Bounds on the spin states of a ligand-bridged pair of ions of spin 1 and 3/2, with a hole

The cluster has six orbitals and six electrons, with model parameters in eV:
- ion A: orbitals d₁ and d₂ at ε = −6; U = 6, J = 1
- ligand L: orbital p at ε = 0; no interaction
- ion B: orbitals d₁, d₂ and d₃ at ε = −10; U = 6, J = 1
Each atom has Σ εᵢnᵢ + U Σ nᵢ↑nᵢ↓, plus Kanamori's (U − 5J/2)nᵢnⱼ − 2J Sᵢ·Sⱼ + J(c†ᵢ↑c†ᵢ↓cⱼ↓cⱼ↑ + h.c.) for each pair of its orbitals. The hopping −t Σσ (c†ᵢσ cⱼσ + h.c.) has t = 0.8 for A(d₁)–L(p) and B(d₁)–L(p).

E(S) is this finite model's lowest energy with total spin S, measured from −30 eV, the rounded minimum without hopping. Which spin is lowest, and how much of the Hilbert space does a proof need?

Bounds are rounded outwards (lower ones down, upper ones up, after a tiny safety margin that can shift even round values). Differences and percentages come from the printed numbers.

Write n(s) for an atom with n electrons and spin s. The atomic multiplets used below are
- A: 1(1/2) at −6; 2(1) at −9; 2(0) at −7; 3(1/2) at −5
- L: 0 for any filling
- B: 2(1) at −17; 2(0) at −15; 3(3/2) at −21; 3(1/2) at −18; 4(1) at −17; 4(0) at −15

Sort the states of spin S into classes by the multiplet on each atom. If a state's parts have lengths xₖ, then ⟨H⟩ ≥ Σ fₖxₖ² − 2Σ τₖₗxₖxₗ, where fₖ is class k's atomic energy and τₖₗ, for l < k, is the norm of the hopping between two classes. So this comparison matrix's lowest eigenvalue bounds E(S) from below. H also conserves the parity of the electron count in each of {A(d₁), L(p), B(d₁)}, A(d₂), B(d₂) and B(d₃), so each parity sector can have its own matrix, and E(S) is at least the least of their bounds. Numerically a lowest state lies in (odd, odd, odd, odd) for S = 0 and 2. There the matrix has 13 classes for S = 0 and nine classes for S = 2.

class | A L B | f | τ to earlier rows, S = 0 | τ to earlier rows, S = 2 | x² at the bound, S = 2 | true weight
1 | 2(1) 1(1/2) 3(3/2) | 0 | – | – | 0.814 | 0.827
2 | 2(0) 1(1/2) 3(3/2) | 2 | no such state | – | 0.008 | 0.008
3 | 1(1/2) 2(0) 3(3/2) | 3 | no such state | 0.980 to 1, 0.566 to 2 | 0.063 | 0.061
4 | 2(1) 1(1/2) 3(1/2) | 3 | – | – | 0.004 | 0.004
5 | 2(1) 0(0) 4(1) | 4 | 0.924 to 1, 0.653 to 4 | 0.924 to 1, 0.653 to 4 | 0.035 | 0.030
6 | 2(1) 2(0) 2(1) | 4 | 0.924 to 1, 0.653 to 4 | 0.924 to 1, 0.653 to 4 | 0.034 | 0.030
7 | 3(1/2) 0(0) 3(3/2) | 4 | no such state | 0.980 to 1, 0.566 to 2 | 0.039 | 0.037
8 | 2(0) 1(1/2) 3(1/2) | 5 | – | no such state | – | –
9 | 1(1/2) 2(0) 3(1/2) | 6 | 0.980 to 4, 0.566 to 8 | no such state | – | –
10 | 1(1/2) 1(1/2) 4(1) | 7 | 0.800 to 5, 0.800 to 9 | 0.800 to 3, 0.800 to 5 | 0.002 | 0.002
11 | 3(1/2) 0(0) 3(1/2) | 7 | 0.980 to 4, 0.566 to 8 | no such state | – | –
12 | 2(0) 0(0) 4(0) | 8 | 1.13 to 8 | no such state | – | –
13 | 2(0) 2(0) 2(0) | 8 | 1.13 to 8 | no such state | – | –
14 | 3(1/2) 1(1/2) 2(1) | 8 | 0.800 to 6, 0.800 to 11 | 0.800 to 6, 0.800 to 7 | 0.001 | 0.001
15 | 1(1/2) 1(1/2) 4(0) | 9 | 0.800 to 9, 0.800 to 12 | no such state | – | –
16 | 3(1/2) 1(1/2) 2(0) | 10 | 0.800 to 11, 0.800 to 13 | no such state | – | –

With their entries unrounded, the matrices' lowest eigenvalues are at least −0.421 and −0.868. Next, keep all states below a cut in f. Alone they give an upper bound. Keeping their coupling to the rest, whose own block is replaced by floors from its comparison matrix, gives a lower bound. For S = 2 the cuts keep 2, 4, 23 and 35 of 35 states. The last row is a verified diagonalization, and the others took 0.6 s in all.

method | E(0) | E(1) | E(2) | E(3)
classes by charge alone | ≥ −0.917 | ≥ −1.131 | ≥ −1.100 | ≥ −0.001
classes by multiplet | ≥ −0.434 | ≥ −0.905 | ≥ −0.890 | ≥ −0.001
classes by multiplet and parity | ≥ −0.421 | ≥ −0.878 | ≥ −0.868 | ≥ −0.001
cut at 1 eV | [−0.421, 0.001] | [−0.878, 0.001] | [−0.868, 0.001] | [−0.001, 0.001]
cut at 3 eV | [−0.421, 0.001] | [−0.878, 0.001] | [−0.868, 0.001] | [−0.001, 0.001]
cut at 6 eV | [−0.421, −0.410] | [−0.663, −0.633] | [−0.765, −0.740] | [−0.001, 0.001]
cut at 10 eV | [−0.421, −0.420] | [−0.655, −0.654] | [−0.765, −0.764] | [−0.001, 0.001]
all states | [−0.4208, −0.4207] | [−0.6547, −0.6546] | [−0.7642, −0.7641] | [−0.0001, 0.0001]

For S = 2 the multiplet bound in the sector shown misses the last row's upper end by 0.1039 eV, or 14% of |E(2)|, which measures the gain from hopping. Making the true state's couplings between classes all negative changes nothing, so the slack comes from its parts not attaining the norms and floors. The ground state is a quintet, and the triplet is 109.4 to 109.6 meV higher. Given its upper bound, the rows down to the cut at 6 eV already exclude the other spins shown. Comparing the bounds by multiplet and parity with each other would wrongly favour S = 1.

With every hopping scaled, the bound by multiplet and parity and a numerical eigenvector give these brackets.

factor | E(0) | E(1) | E(2) | E(3) | width/|E(2)|
0.25 | [−0.02665, −0.02664] | [−0.062, −0.043] | [−0.0612, −0.0524] | [−0.00001, 0.00001] | 17%
0.5 | [−0.10630, −0.10629] | [−0.239, −0.172] | [−0.239, −0.205] | [−0.00001, 0.00001] | 17%
1.5 | [−0.93053, −0.92970] | [−1.781, −1.361] | [−1.731, −1.548] | [−0.00001, 0.00001] | 12%
2 | [−1.6134, −1.6077] | [−2.854, −2.210] | [−2.714, −2.458] | [−0.00001, 0.00001] | 10%